Which solvable potential comes closest to the Pöschl–Teller well?

In the continuum in three dimensions, H = −∇² + V(r) (ħ = 1, mass ½), with V(r) = −42 sech²(r). With n radial nodes, bound the levels (n = 0, ℓ = 1), (n = 0, ℓ = 2) and (n = 1, ℓ = 1) by pointwise comparison with solvable potentials. Errors, in brackets, are relative to the binding energy.

Bounds are rounded outwards (lower ones down, upper ones up). Errors and the gap come from the printed numbers.

Let U be V plus the centrifugal term. If U − W ≥ c everywhere, min–max puts each level above c plus W's level, and U − W ≤ c puts it below. Each c is proved in interval arithmetic, for rounded parameters. Only some of the forms tried are listed. On each side the last is the best, leaving aside any that barely improves on a simpler one. Errors are measured from the middle of the node count's interval.

For n = 0, ℓ = 1, U = −42 sech²(r) + 2/r², and a validated node count gives −15.40449 < E < −15.40448.
- The Coulomb form, W = s(s − 1)/r² − b/r, has the level −b²/(2n + 2s)². With s = 2 and b = 12.7: W = 2/r² − 12.7/r and U − W ≥ −8.77, tightest at r ≈ 0.63. Adding −(12.7/4)² ≈ −10.08 gives E ≥ −18.9 (23%).
- The Pöschl–Teller form, W = α²s(s − 1)/sinh²(αr) − α²b(b + 1) sech²(αr), has the level −α²(b − s − 2n)² if b > s + 2n. With α = 1, s = 1.98 and b = 5.91: W = 1.9404/sinh²(r) − 40.8381 sech²(r) and U − W ≥ −0.065, tightest at r ≈ 0.55. Adding −(1·3.93)² ≈ −15.445 gives E ≥ −15.51 (0.68%).
- From below, the search found no gain from moving s away from 2 in the Coulomb form.
- Kratzer, with s = 3.93 and b = 44.4: W = 11.5149/r² − 44.4/r and U − W ≤ 17.8, tightest at r ≈ 0.54 and 1.4. Adding −(44.4/7.86)² ≈ −31.91 gives E ≤ −14.1 (8.5%).
- Pöschl–Teller, with α = 1, s = 2 and b = 5.98: W = 2/sinh²(r) − 41.7404 sech²(r) and U − W ≤ 0.44481, tightest at r ≈ 0.87. Adding −(1·3.98)² ≈ −15.84040 gives E ≤ −15.3955 (0.058%).
The gap is 0.74%. This is how far the two best curves lie from U:
r | 0.29 | 0.47 | 0.71 | 1 | 1.4
probability inside r | 2% | 15% | 50% | 85% | 98%
Pöschl–Teller, below | 0.340 | 0.015 | 0.041 | 0.172 | 0.299
Pöschl–Teller, above | 0.028 | 0.016 | 0.003 | 0.002 | 0.032

For n = 0, ℓ = 2, U = −42 sech²(r) + 6/r², and a validated node count gives −7.3447 < E < −7.3446.
- Pöschl–Teller, with α = 1.1, s = 3 and b = 5.31: W = 7.26/sinh²(1.1r) − 40.542381 sech²(1.1r) and U − W ≥ −1.159, tightest at r ≈ 0.94. Adding −(1.1·2.31)² ≈ −6.457 gives E ≥ −7.62 (3.7%).
- The Morse form, W = α²b²(e^(−2α(r − s)) − 2e^(−α(r − s))), has the level −α²(b − n − ½)² if b > n + ½, on the whole line, which only lowers it. With α = 2.2, s = 0.721 and b = 1.7: W = 13.9876[e^(−4.4(r − 0.721)) − 2e^(−2.2(r − 0.721))] and U − W ≥ −0.615, tightest at r ≈ 1.1. Adding −(2.2·1.2)² ≈ −6.970 gives E ≥ −7.59 (3.3%).
- The oscillator form, W = s(s − 1)/r² + b²r², has the level b(4n + 2s + 1). With s = 3 and b = 3.81: W = 6/r² + 14.5161r² and U − W ≤ −32.112, tightest at r ≈ 0.96. Adding 3.81·7 ≈ 26.670 gives E ≤ −5.44 (26%).
- Kratzer, with s = 4.74 and b = 49.8: W = 17.7276/r² − 49.8/r and U − W ≤ 20.584, tightest at r ≈ 0.64 and 1.3. Adding −(49.8/9.48)² ≈ −27.596 gives E ≤ −7.01 (4.6%).
- Pöschl–Teller, with α = 1, s = 3 and b = 5.93: W = 6/sinh²(r) − 41.0949 sech²(r) and U − W ≤ 1.2757, tightest at r ≈ 0.99. Adding −(1·2.93)² ≈ −8.5849 gives E ≤ −7.309 (0.49%).

For n = 1, ℓ = 1, U = −42 sech²(r) + 2/r², and a validated node count gives −3.5247 < E < −3.5246.
- Morse, with α = 2.1, s = 0.528 and b = 2.42: W = 25.826724[e^(−4.2(r − 0.528)) − 2e^(−2.1(r − 0.528))] and U − W ≥ −0.446, tightest at r ≈ 0.34 and 1.4. Adding −(2.1·0.92)² ≈ −3.733 gives E ≥ −4.18 (19%).
- Pöschl–Teller, with α = 1, s = 1.99 and b = 5.93: W = 1.9701/sinh²(r) − 41.0949 sech²(r) and U − W ≥ 0, tightest at r = ∞. Adding −(1·1.94)² ≈ −3.764 gives E ≥ −3.77 (7.0%).
- Kratzer, with s = 3.56 and b = 37.9: W = 9.1136/r² − 37.9/r and U − W ≤ 14.594, tightest at r ≈ 0.44 and 1.6. Adding −(37.9/9.12)² ≈ −17.270 gives E ≤ −2.67 (24%).
- Pöschl–Teller, with α = 1, s = 2 and b = 5.97: W = 2/sinh²(r) − 41.6109 sech²(r) and U − W ≤ 0.3927, tightest at r ≈ 1.2. Adding −(1·1.97)² ≈ −3.8809 gives E ≤ −3.488 (1.0%).

By these comparisons, the step from (n = 0, ℓ = 2) up to (n = 1, ℓ = 1) is between 3.53 and 4.11, which proves their order.